Ising star of seven spins with a mode that stretches one bond and shortens another

With Pauli matrices X, Y, Z, and no cut-off on the quanta, whose energy is the unit,
H = h + a†a + gV(a + a†), g = 1,
h = X₁ + X₂ + X₃ + X₄ + X₅ + X₆ + X₇ + Z₁Z₂ + Z₁Z₃ + Z₁Z₄ + Z₁Z₅ + Z₁Z₆ + Z₁Z₇,
V = −Z₁Z₄ + Z₁Z₆.
Enclose the lowest energy E.

Bounds are rounded outwards (lower ones down, upper ones up). Gaps come from the printed numbers.

h has the lowest level −8.748. With |A|² = A†A, dropping |a + gV|² leaves h − V² ≥ −11.020, where
V² = 2 − 2Z₄Z₆.
The bound ignores the commutators
C = [h, V] = 2i(Y₁Z₄ + Z₁Y₄ − Y₁Z₆ − Z₁Y₆),
D = [V, C] = −8X₁ − 4(X₄ + X₆) + 8X₁Z₄Z₆,
C†C = 16 + 8(X₁X₄ + X₁X₆ − Y₄Y₆ − Z₄Z₆).

Eigenstates have ⟨[H, Va]⟩ = ⟨(C − V)a − gV²⟩ = 0. Adding cg times this and its adjoint turns the square into |a + g(1 − c)V − gcC|², and leaves h − g²[(1 + c²)V² − c(1 − c)D + c²C†C]. Its lowest level, a lower bound on E for any c, is at least −10.677 at c = 0.03, −10.511 at 0.05, −10.398 at 0.1, −10.912 at 0.15 and −11.874 at 0.2 (near the best of eleven values tried, 70 ms in all). For c = 0.1 the operator is
h − 1.01V² + 0.09D − 0.01C†C = −2.18 + 0.28X₁ + X₂ + X₃ + X₅ + X₇ + 0.64(X₄ + X₆) + Z₁Z₂ + Z₁Z₃ + Z₁Z₄ + Z₁Z₅ + Z₁Z₆ + Z₁Z₇ − 0.08(X₁X₄ + X₁X₆ − Y₄Y₆) + 2.1Z₄Z₆ + 0.72X₁Z₄Z₆.

The adiabatic bound works with the coordinate q = (a + a†)/2 instead. The zero-point energy of an oscillator of frequency κ gives a†a ≥ (1 − κ²)q² − (1 − κ)/2, and what is left can be minimized at each q. The lowest level of h + 2qV is concave in q, so it lies above its chords, and its slope is at most 4 in size. At q = 0, ±0.4, …, ±2.4 it is at least −8.748, −8.984, −9.788, −11.039, −12.476, −13.984, −15.526. With κ = 0.05 the worst piece is −6.444 − 3.77q + 0.9975q² − 0.475, at q ≈ 1.890, so E ≥ −10.482. A finer and wider grid gives −10.477 at κ = 0.05, and a coherent state at q = 1.9 gives E ≤ −9.992.

Ritz gives −9.038 with 1 quantum, −9.242 with 2, −9.638 with 4, −9.995 with 8 and −10.0322067 with 16. From below, E ≥ x if every 128×128 pivot Fₙ = h + n − x − (n + 1)g²VFₙ₊₁⁻¹V is positive, where a completed square shows Fₙ ≥ n/2 for large n. With that and Ritz at 31 quanta, E is in [−10.0322112, −10.0322111] (0.8 s). Relative to the shift from h's level (≈ 1.28) the gaps are 77% (square), 29% (commutator) and 35% (adiabatic).

uncertified means | h | V² | D | C†C
lowest level at c = 0 | −7.82 | 3.20 | 13.30 | 22.39
at c = 0.1 | −6.62 | 3.55 | −0.58 | 13.94
Ritz state, with ⟨a†a⟩ ≈ 3.4 | −6.52 | 3.73 | 4.44 | 24.85

As g varies, with the lower bounds on the left:
g | square | commutator (c) | adiabatic (κ) | E | coherent state
0.25 | −8.825 | −8.782 (0.15) | −8.778 (0.94) | [−8.765, −8.764] | −8.747
0.5 | −9.106 | −8.907 (0.15) | −8.873 (0.75) | [−8.826, −8.825] | −8.747
0.75 | −9.762 | −9.257 (0.15) | −9.113 (0.3) | [−9.008, −9.007] | −8.747
1 | −11.020 | −10.398 (0.1) | −10.477 (0.05) | [−10.033, −10.032] | −9.992
1.5 | −15.520 | −14.950 (0.03) | −15.295 (0.05) | [−14.802, −14.801] | −14.796
2 | −22.329 | −21.880 (0.02) | −22.236 (0) | [−21.737, −21.736] | −21.734